A lower bound on the ¹D° energy of Kr³⁰⁺, starting from three moments of the distance between electrons

In Kr³⁰⁺, N = 6 electrons move around a fixed nucleus of charge Z = 36. In atomic units their nonrelativistic Hamiltonian is H = Σ h_i + Σ 1/r_ij, with h = −½∇² − Z/r and the second sum over the 15 pairs. We bound E, the lowest energy with total spin S = 0, orbital angular momentum L = 2 and odd parity, in the continuum and not just in a basis set. H conserves those and the z components of S and L, so we fix them all. States and levels of H always mean those of this sector. Working is shown rounded, but the final bounds have been verified in interval arithmetic from the exact integrals. Bounds on E are rounded outwards, and the windows between them come from the printed numbers. Some other working uses unrounded values, so its last digits may not match, and a number printed as zero may only be small.

Shells and pairs
The levels of h are −Z²/2n², which is −648 for the K shell (1s) and −162 for the L shell (2s and 2p). Call everything orthogonal to them external, or X. There h ≥ −Z²/18 = −72.0. The lowest occupation of the shells is K²L⁴, with a one-electron energy of −(3/2)Z² = −1944. Its only ¹D° term comes from the configuration 1s² 2s 2p³.

The mean of any function of r₁₂ in a pair state is a combination of the direct and exchange radial integrals F^k and G^k of its k-th Legendre component. For Z = 1 these are:
integral | r₁₂ | 1/r₁₂ | 1/r₁₂²
F⁰(1s,1s) | 35/16 | 5/8 | 2/3
F⁰(1s,2s) | 1007/162 | 17/81 | 0.09007
G⁰(1s,2s) | −896/19683 | 16/729 | 512/10935
F⁰(1s,2p) | 2549/486 | 59/243 | 0.08833
G¹(1s,2p) | −896/2187 | 112/2187 | 256/3645
F⁰(2s,2s) | 2167/256 | 77/512 | 4/105
F⁰(2s,2p) | 2001/256 | 83/512 | 17/420
G¹(2s,2p) | −837/256 | 45/512 | 3/56
F⁰(2p,2p) | 1815/256 | 93/512 | 11/210
F²(2p,2p) | −165/256 | 45/512 | 2/21

They scale as 1/Z, Z and Z². Here are the pair states at Z = 36, with the mean number of pairs that the ¹D° term has in each.
pair | number | integrals | ⟨r₁₂⟩ | ⟨1/r₁₂⟩ | ⟨1/r₁₂²⟩
1s² ¹S | 1 | F⁰ | 0.06076 | 22.50 | 864.0
1s2s ¹S | 1/2 | F⁰ + G⁰ | 0.1714 | 8.346 | 177.4
1s2s ³S | 3/2 | F⁰ − G⁰ | 0.1739 | 6.765 | 56.05
1s2p ¹P° | 3/2 | F⁰ + (1/3)G¹ | 0.1419 | 9.355 | 144.8
1s2p ³P° | 9/2 | F⁰ − (1/3)G¹ | 0.1495 | 8.126 | 84.13
2s² ¹S | 0 | F⁰ | 0.2351 | 5.414 | 49.37
2s2p ¹P° | 3/2 | F⁰ + (1/3)G¹ | 0.1868 | 6.891 | 75.60
2s2p ³P° | 3/2 | F⁰ − (1/3)G¹ | 0.2474 | 4.781 | 29.31
2p² ¹S | 0 | F⁰ + (2/5)F² | 0.1898 | 7.805 | 117.3
2p² ³P | 3/2 | F⁰ − (1/5)F² | 0.2005 | 5.906 | 43.20
2p² ¹D | 3/2 | F⁰ + (1/25)F² | 0.1962 | 6.666 | 72.82
The pairs 2s² ¹S and 2p² ¹S have the same symmetry. The element between them, −G¹(2s,2p)/√3, is 0.05244 for r₁₂ and −1.827 for 1/r₁₂.

The upper bound
Summed over the pairs, the repulsion is 22.50 + (1/2)·8.346 + (3/2)·6.765 + (3/2)·9.355 + (9/2)·8.126 + (3/2)·6.891 + (3/2)·4.781 + (3/2)·5.906 + (3/2)·6.666 = 123.8, so the hydrogenic state has the energy −1820.2. With Z − q in place of Z in its orbitals, it has −(3/2)(Z² − q²) + 3.439(Z − q). That is least at q = 1.15, and gives E ≤ −1822.1. Hydrogenic orbitals with the separate charges 35.6 for 1s, 34.3 for 2s and 33.4 for 2p, made orthogonal in order of n, give E ≤ −1823.5.

A first lower bound
Bazley's inequality says that 1/r₁₂ ≥ Π(Π r₁₂ Π)⁻¹Π for any projector Π on pair states. For each pair we may choose Π according to where the other electrons are, since that commutes with everything that acts on the pair. Take Π to project on the KK, KL or LL pair states, whichever makes the number of K electrons 2. The resulting Hamiltonian conserves the occupation of the shells. With two K electrons, each pair within the K and L shells keeps a repulsion of 1/⟨r₁₂⟩. The exception is 2s² ¹S with 2p² ¹S, whose 2 × 2 matrix has to be inverted. That gives them 4.532 and 5.615, with −1.252 between them. All other pairs keep nothing.

In K²L⁴ the repulsion kept is 16.46 + (1/2)·5.834 + (3/2)·5.749 + (3/2)·7.047 + (9/2)·6.690 + (3/2)·5.352 + (3/2)·4.042 + (3/2)·4.987 + (3/2)·5.096 = 97.9, which gives an energy of −1846.1. In K²L³X, the K and L electrons must have spin 1/2. Of such terms, 1s² 2s² 2p with 1s² 2p³ ²P° keeps the least repulsion, 16.46 + 5.834 + 3·5.749 + (1/2)·7.047 + (3/2)·6.690 + 4.532 + (1/2)·5.352 + (3/2)·4.042 = 66.4 in 1s² 2s² 2p, likewise 72.6 in 1s² 2p³, and −1.0 between them. The lower eigenvalue of that matrix is 66.2. In the same way, each other occupation that occurs in the sector has a floor under its energy.
occupation | one-electron energy ≥ | lowest term | repulsion kept | floor
K²L³X | −1854.0 | 1s² 2s² 2p with 1s² 2p³ ²P° | 66.2 | −1787.8
K²L²X² | −1764.0 | 1s² 2s² with 1s² 2p² ¹S | 43.8 | −1720.2
KL⁵ | −1458.0 | – | 0 | −1458.0
KL⁴X | −1368.0 | – | 0 | −1368.0
KL³X² | −1278.0 | – | 0 | −1278.0
L⁵X | −882.0 | – | 0 | −882.0
L⁴X² | −792.0 | – | 0 | −792.0
Of the remaining occupations that symmetry doesn't rule out, K²LX³ has the lowest floor, −1646.0.
Every floor is higher, so E ≥ −1846.2.

Spending the spare energy
The other occupations have energy to spare, and we can trade it for more repulsion in the lowest one. Write V = 1/r₁₂, W = Π(Π r₁₂ Π)⁻¹Π and Q = 1 − Π. Bazley's inequality loses Δ = ΠVΠ − W. For any operator Y, expanding (1 − r₁₂Y)†V(1 − r₁₂Y) ≥ 0 gives V ≥ Y + Y† − Y†r₁₂Y. With Y = (1 − τ)W + τVΠ, that is V ≥ ΠVΠ − (1 − τ)²Δ + τ(QVΠ + ΠVQ). The last term takes the pair out of Π, and we remove it by completing a square with any κ > 0:
V ≥ ΠVΠ − (1 − τ)²Δ − τ²σ²/κ − κQ, where σ² = ΠV²Π − (ΠVΠ)².
The best τ is Δκ/(Δκ + σ²), which recovers τΔ. In return, a pair that is outside Π now attracts with strength κ. We use this only where the other electrons' shells are those of K²L⁴ less a pair in Π, with its own κ and τ for KK, KL and LL pairs, and keep Bazley's inequality elsewhere.

For example, 1s2p ³P° has Δ = 8.126 − 1/0.1495 = 1.44 and σ² = 84.13 − 8.126² = 18.1. For small κ a class of pairs recovers about κΔ²/σ². Q can be divided as well. Let a pair with both electrons external pay κ′ in place of κ. If σ′² is the share of σ² that comes from such states, then σ²/κ becomes (σ² − σ′²)/κ + σ′²/κ′. Finding σ′² takes further exact integrals, beyond the three moments. Summed over the pairs:
pairs | Δ | σ² | σ′² | Δ²/σ²
KK | 6.04 | 358 | 248 | 0.10
KL | 12.7 | 237 | 87.8 | 0.68
LL | 7.15 | 107 | 60.0 | 0.48

Each other occupation pays for every pair whose removal leaves the same shells as removing a pair from K²L⁴. Its spare energy, the height of its floor above −1846.1, has to cover both that payment and the gain in the bound.
occupation | spare energy | payment
K²L³X | 58.3 | 2κ_KL + 3κ_LL
K²L²X² | 125.9 | κ′_LL
KL⁵ | 388.1 | 5κ_KK + 10κ_KL
KL⁴X | 478.1 | κ_KK + 4κ_KL
KL³X² | 568.1 | κ′_KL
L⁵X | 964.1 | 5κ_KK
L⁴X² | 1054 | κ′_KK

The occupation with the least to spare for each payment is K²L³X. A unit of its spare energy buys at first 0.68/2 = 0.34 from KL pairs or 0.48/3 = 0.16 from LL pairs, if κ′ = κ. It pays nothing for KK pairs, so only the other occupations limit κ_KK. We optimize the prices in several forms, to two digits, and note which occupation has the least left over.
form | κ_KK | κ_KL | κ_LL | κ′_KK | κ′_KL | κ′_LL | least left over | gain
all equal | 10 | 10 | 10 | 10 | 10 | 10 | K²L³X | 8.2
only KK pairs | 76 | 0 | 0 | 76 | 0 | 0 | KL⁵ | 3.4
only KK and KL pairs | 27 | 24 | 0 | 27 | 24 | 0 | K²L³X | 9.0
only KK and LL pairs | 76 | 0 | 17 | 76 | 0 | 17 | K²L³X | 7.2
κ′ = κ in each class | 47 | 14 | 6.5 | 47 | 14 | 6.5 | K²L³X | 10.3
all free | 48 | 13 | 5.9 | 1000 | 550 | 110 | K²L³X | 14.2

The proof
KK pairs: σ²/κ is 109/48 + 248/1000 = 2.53, so take τ = 0.70 ≈ 6.04/(6.04 + 2.53). The loss is 0.30²·6.04 + 0.70²·2.53 = 1.78.
KL pairs: σ²/κ is 149/13 + 87.8/550 = 11.6, so take τ = 0.52 ≈ 12.7/(12.7 + 11.6). The loss is 0.48²·12.7 + 0.52²·11.6 = 6.07.
LL pairs: σ²/κ is 46.9/5.9 + 60.0/110 = 8.50, so take τ = 0.46 ≈ 7.15/(7.15 + 8.50). The loss is 0.54²·7.15 + 0.46²·8.50 = 3.88.
So K²L⁴ keeps a repulsion of 123.8 − 11.7 = 112.1, for an energy of −1831.9. After paying, the lowest other floors are −1787.8 − 2·13 − 3·5.9 = −1831.5 for K²L³X, −1720.2 − 110 = −1830.2 for K²L²X² and −1458.0 − 5·48 − 10·13 = −1828.0 for KL⁵.

Result
−1832.0 ≤ E ≤ −1823.5. The window of 8.5 is 6.9% of the hydrogenic state's repulsion, where Bazley's inequality alone left 22.7.